Quantum Max Cut on a graph with 10 vertices and 17 edges

On 10 qubits, hᵢⱼ = (1 − SWAPᵢⱼ)/2 projects on a singlet. Bound the top eigenvalue λ of Σ hᵢⱼ over the 17 edges 1–2, 1–10, 2–3, 2–5, 3–4, 3–5, 4–5, 4–10, 5–6, 5–9, 6–7, 6–9, 7–8, 7–10, 8–9, 8–10, 9–10.

Bounds are rounded outwards (lower ones down, upper ones up). Percentages come from the printed bounds, and the share of λ that the matching achieves is rounded down.

Any state's score bounds λ from below. A maximum cut, {1,3,5,6,8,10} | {2,4,7,9}, misses 1–10, 3–5, 5–6, 8–10, and scores 13/2 as a product state. Singlets on the matching 1–10, 2–5, 3–4, 6–9, 7–8 leave 1/4 on the other edges, and score 5 + 12/4 = 8.

From above, a star of d edges has Σh ≤ (d+1)/2, so the positive parts of 2⟨h⟩ − 1 form a fractional matching. Its dual, yᵢ + yⱼ ≥ 1 with y = 1/2 on every vertex, gives λ ≤ (17 + 5)/2 = 11.

Squares of Hermitian operators are nonnegative, and expand by h² = h and {hᵢⱼ, hᵢₖ} = (hᵢⱼ + hᵢₖ − hⱼₖ)/2.
  (2 − (h₁,₂ + h₂,₃ + h₂,₅))² = 4 − 2(h₁,₂ + h₂,₃ + h₂,₅) − 0.5(h₁,₃ + h₁,₅ + h₃,₅), weight 54
  (2 − (h₃,₄ + h₄,₅ + h₄,₁₀))² = 4 − 2(h₃,₄ + h₄,₅ + h₄,₁₀) − 0.5(h₃,₅ + h₃,₁₀ + h₅,₁₀), weight 15
  (6 − 4h₆,₇ − 3h₇,₈ − 2h₇,₁₀)² = 36 − 22h₆,₇ − 18h₇,₈ − 13h₇,₁₀ − 6h₆,₈ − 4h₆,₁₀ − 3h₈,₁₀, weight 5
  (4 − 2h₇,₈ − 3h₈,₉ − h₈,₁₀)² = 16 − 8h₇,₈ − 10.5h₈,₉ − 4.5h₈,₁₀ − 3h₇,₉ − h₇,₁₀ − 1.5h₉,₁₀, weight 2
  (9 − 6h₁,₁₀ − 4h₄,₁₀ − 2h₇,₁₀ − h₉,₁₀)² = 81 − 51h₁,₁₀ − 38h₄,₁₀ − 21h₇,₁₀ − 11h₉,₁₀ − 12h₁,₄ − 6h₁,₇ − 3h₁,₉ − 4h₄,₇ − 2h₄,₉ − h₇,₉, weight 2
  (3 − 2(h₃,₄ + h₃,₅ + h₄,₅))² = 9 − 6(h₃,₄ + h₃,₅ + h₄,₅), weight 13
  (3 − 2(h₅,₆ + h₅,₉ + h₆,₉))² = 9 − 6(h₅,₆ + h₅,₉ + h₆,₉), weight 18
  (3 − 2(h₈,₉ + h₈,₁₀ + h₉,₁₀))² = 9 − 6(h₈,₉ + h₈,₁₀ + h₉,₁₀), weight 14
The weighted sum is ≥ 0, with constant 54×4 + 15×4 + 5×36 + 2×16 + 2×81 + 13×9 + 18×9 + 14×9 = 1055. Dropping non-edges, each coefficient of −h should reach 108:
  1–2: 54×2 = 108
  1–10: 2×51 = 102, short by 6
  2–3: 54×2 = 108
  2–5: 54×2 = 108
  3–4: 15×2 + 13×6 = 108
  3–5: 54×0.5 + 15×0.5 + 13×6 = 112.5
  4–5: 15×2 + 13×6 = 108
  4–10: 15×2 + 2×38 = 106, short by 2
  5–6: 18×6 = 108
  5–9: 18×6 = 108
  6–7: 5×22 = 110
  6–9: 18×6 = 108
  7–8: 5×18 + 2×8 = 106, short by 2
  7–10: 5×13 + 2×1 + 2×21 = 109
  8–9: 2×10.5 + 14×6 = 105, short by 3
  8–10: 5×3 + 2×4.5 + 14×6 = 108
  9–10: 2×1.5 + 2×11 + 14×6 = 109
Since h ≤ 1, λ ≤ (1055 + 13)/108 < 9.8889.

Diagonalization certifies 9.04540 ≤ λ ≤ 9.04541. Measured from the lower end, the stars are 22% off and these squares 9.3%. At level k of a hierarchy, a semidefinite program finds the best sum of squares of degree-k polynomials in Paulis or swaps:
  Pauli level 1 (45 moments): λ ≤ 11.8690, 31% off
  swap level 1 (675 moments, 0.2 s): λ ≤ 9.2486, 2.2% off
  Pauli level 2 (675 moments, 0.3 s): λ ≤ 9.0928, 0.52% off
  swap level 1 plus products of two edges (2739 moments, 10 s): λ ≤ 9.04541, <0.001% off

Uncertified ⟨h⟩ at swap level 1 (in brackets, the top eigenstate): 0.62 (0.47) on 1–2, 0.69 (0.82) on 1–10, 0.60 (0.60) on 2–3, 0.61 (0.76) on 2–5, 0.70 (0.84) on 3–4, 0.23 (0.04) on 3–5, 0.56 (0.59) on 4–5, 0.52 (0.32) on 4–10, 0.50 (0.46) on 5–6, 0.37 (0.26) on 5–9, 0.72 (0.68) on 6–7, 0.54 (0.61) on 6–9, 0.65 (0.69) on 7–8, 0.51 (0.52) on 7–10, 0.76 (0.78) on 8–9, 0.19 (0.10) on 8–10, 0.49 (0.48) on 9–10. The relaxation puts 4.058 on the 10 pairs within {6…10}, where a total spin ≥ 1/2 allows (5 − 1)(5 + 3)/8 = 4. That constraint alone gives 9.2362, closing 6% of the gap. Summed before rounding, the relaxation puts 3.130 on 1–2, 1–10, 2–3, 3–4, 4–10, whose top eigenvalue is ≈ 3.118. That constraint alone gains almost nothing.

Total spin 5 scores 0. For each lower total spin S, the top eigenvalue, and its bound from swap level 1 with ⟨hS²⟩ = S(S+1)⟨h⟩ imposed:
  S = 4, irrep [9,1], dimension 10 − 1 = 9: 3.326; bound 3.330
  S = 3, irrep [8,2], dimension 45 − 10 = 35: 6.112; bound 6.174
  S = 2, irrep [7,3], dimension 120 − 45 = 75: 7.526; bound 7.838
  S = 1, irrep [6,4], dimension 210 − 120 = 90: 8.649; bound 8.927
  S = 0, irrep [5,5], dimension 252 − 210 = 42: 9.045; bound 9.198
Only S = 0 has a bound reaching λ.

By the printed squares alone, the matching achieves 8/9.8889 ≥ 80.8% of λ.